Does a stack of four dielectric layers reflect at every angle up to 90°?

An infinite stack of period 1 has thicknesses d = 0.1, 0.2, 0.3 and 0.4 and permittivities ε = 8, 5, 20 and 2.5. Let ν be the period over the vacuum wavelength, and λ = (2πν)². Light that has angle θ in vacuum obeys −(p u′)′ = λ w u, with p = 1 and w = ε − sin²θ for TE waves, or p = 1/ε and w = 1 − sin²θ/ε for TM waves. The first gap runs from ν₁ to ν₂. Is any frequency in it for both polarizations and all θ ≤ 90°?

Bounds are rounded outwards (lower ones down, upper ones up). Percentages come from the printed numbers.

As θ grows w falls, so by min–max every edge rises, and only ν₂ at 0° and ν₁ at 90° matter. At 0° the two polarizations have the same bands, so start there with TE. The edges are the two lowest antiperiodic eigenvalues λⱼ = 1/xⱼ, and by Hadamard's theorem the period's transfer matrix has (2 + tr T)/4 = Π(1 − λxⱼ). A layer with r = d/p, m = wd and φ² = λrm multiplies (u, pu′) by [[cos φ, r sin φ/φ], [−λm sin φ/φ, cos φ]]. The running product T is a power series with exact rational coefficients, shown here cut short and rounded:

through layer | r | m | T₁₁ | T₁₂ | T₂₁ | T₂₂
1 | 0.1 | 0.8 | 1 − 0.04λ + 0.00026667λ² | 0.1 − 0.0013333λ | −0.8λ + 0.010667λ² | 1 − 0.04λ + 0.00026667λ²
2 | 0.2 | 1 | 1 − 0.3λ + 0.0134λ² | 0.3 − 0.026λ | −1.8λ + 0.164λ² | 1 − 0.24λ + 0.0106λ²
3 | 0.3 | 6 | 1 − 1.74λ + 0.6296λ² | 0.6 − 0.458λ | −7.8λ + 5.384λ² | 1 − 2.94λ + 1.0576λ²
4 | 0.4 | 1 | 1 − 5.06λ + 3.3459λ² | 1 − 1.7807λ | −8.8λ + 8.7507λ² | 1 − 3.74λ + 2.1503λ²

The full, unrounded product has
(2 + tr T)/4 ≈ 1 − 2.2 λ + 1.374033 λ² − 0.3394095 λ³ + 0.04460765 λ⁴ − 0.003636136 λ⁵ + …

The xⱼ are the Green's operator's eigenvalues, all positive, and Newton's identities give its traces sₙ = Σ xⱼⁿ:
s₁ = Σr Σm/4 = 1×8.8/4 = 2.2
s₂ ≈ 2.2 s₁ − 1.374033 × 2 ≈ 2.091934
s₃ ≈ 2.2 s₂ − 1.374033 s₁ + 0.3394095 × 3 ≈ 2.597611
s₄ ≈ 2.2 s₃ − 1.374033 s₂ + 0.3394095 s₁ − 0.04460765 × 4 ≈ 3.408628
s₅ ≈ 2.2 s₄ − 1.374033 s₃ + 0.3394095 s₂ − 0.04460765 s₁ + 0.003636136 × 5 ≈ 4.559844

Since x₁ ≤ s₁, ν₁ ≥ 0.107 (Lyapunov, Krein). The ratio sₙ/sₙ₋₁ bounds x₁ from below, being a weighted mean of the xⱼ. Likewise the roots of (s₃ − xs₂)(s₅ − xs₄) = (s₄ − xs₃)² are Ritz values, and bound x₁ and x₂ from below. From these s₂ to s₅, x² − 1.78728x + 0.589899 ≈ 0, so x₁ ≥ 1.3504 and x₂ ≥ 0.436. Each leaves less of s₅ for the other: x₁⁵ + x₂⁵ ≤ s₅, with x₂ ≤ x₁, gives x₁ ≤ 1.3536 and x₂ ≤ 0.587. The exact traces confirm all four. Without rounding, in terms of ν = 1/(2π√x), and ending at other traces, against a true gap of about 0.089625 (uncertified, from the roots of 2 + tr T):

last trace | ν₁ | ν₂ | share of the gap proved
1 | ≥ 0.107 | ≥ 0.151 | none
2 | [0.132, 0.164] | ≥ 0.157 | none
3 | [0.1357, 0.1429] | ≥ 0.169 | 29.1%
4 | [0.1365, 0.1382] | [0.184, 0.343] | 51.1%
5 | [0.13679, 0.13696] | [0.208, 0.241] | 79.3%
6 | [0.136834, 0.136846] | [0.2215, 0.2289] | 94.5%
7 | [0.1368375, 0.1368384] | [0.2254, 0.2270] | 98.8%
8 | [0.1368378, 0.1368379] | [0.22625, 0.22656] | 99.8%
9 | [0.1368378, 0.1368379] | [0.226419, 0.226482] | 99.95%

For TM at 90°:

through layer | r | m | T₁₁ | T₁₂ | T₂₁ | T₂₂
1 | 0.8 | 0.0875 | 1 − 0.035λ + 0.00020417λ² | 0.8 − 0.0093333λ | −0.0875λ + 0.0010208λ² | 1 − 0.035λ + 0.00020417λ²
2 | 1 | 0.16 | 1 − 0.2025λ + 0.007425λ² | 1.8 − 0.135λ | −0.2475λ + 0.0178875λ² | 1 − 0.243λ + 0.0089775λ²
3 | 6 | 0.285 | 1 − 2.5425λ + 0.83295λ² | 7.8 − 4.842λ | −0.5325λ + 0.36844λ² | 1 − 1.611λ + 0.52326λ²
4 | 1 | 0.24 | 1 − 3.195λ + 1.5302λ² | 8.8 − 7.429λ | −0.7725λ + 1.0521λ² | 1 − 3.603λ + 1.9559λ²

The full, unrounded product has
(2 + tr T)/4 ≈ 1 − 1.6995 λ + 0.87153188 λ² − 0.17779161 λ³ + 0.019340115 λ⁴ − 0.0013058223 λ⁵ + …

s₁ = Σr Σm/4 = 8.8×0.7725/4 = 1.6995
s₂ ≈ 1.6995 s₁ − 0.87153188 × 2 ≈ 1.1452365
s₃ ≈ 1.6995 s₂ − 0.87153188 s₁ + 0.17779161 × 3 ≈ 0.99853583
s₄ ≈ 1.6995 s₃ − 0.87153188 s₂ + 0.17779161 s₁ − 0.019340115 × 4 ≈ 0.92369790
s₅ ≈ 1.6995 s₄ − 0.87153188 s₃ + 0.17779161 s₂ − 0.019340115 s₁ + 0.0013058223 × 5 ≈ 0.87684280

From these s₂ to s₅, x² − 1.346637x + 0.3675815 ≈ 0, so x₁ ≥ 0.96619 and x₂ ≥ 0.380. Then x₁ ≤ 0.97230 and x₂ ≤ 0.511. The exact traces confirm all four. Without rounding, in terms of ν = 1/(2π√x), and ending at other traces, against a true gap of about 0.07907:

last trace | ν₁ | ν₂ | share of the gap proved
1 | ≥ 0.122 | ≥ 0.172 | none
2 | [0.153, 0.194] | ≥ 0.182 | none
3 | [0.159, 0.171] | ≥ 0.190 | 24.0%
4 | [0.1607, 0.1644] | [0.201, 0.389] | 46.3%
5 | [0.16140, 0.16192] | [0.222, 0.259] | 76.0%
6 | [0.161544, 0.161588] | [0.2360, 0.2434] | 94.1%
7 | [0.1615571, 0.1615606] | [0.2397, 0.2411] | 98.8%
8 | [0.1615582, 0.1615585] | [0.24046, 0.24071] | 99.8%
9 | [0.1615582, 0.1615584] | [0.240595, 0.240640] | 99.96%

So ν₁ at 90° lies in [0.1615582, 0.1615584] for TM, and nine traces likewise put it in [0.14209, 0.14210] for TE, against [0.226419, 0.226482] for ν₂ at 0°. Hence 0.1615584 < ν < 0.226419 is in the gap throughout, which is 72% of the gap proved at 0°.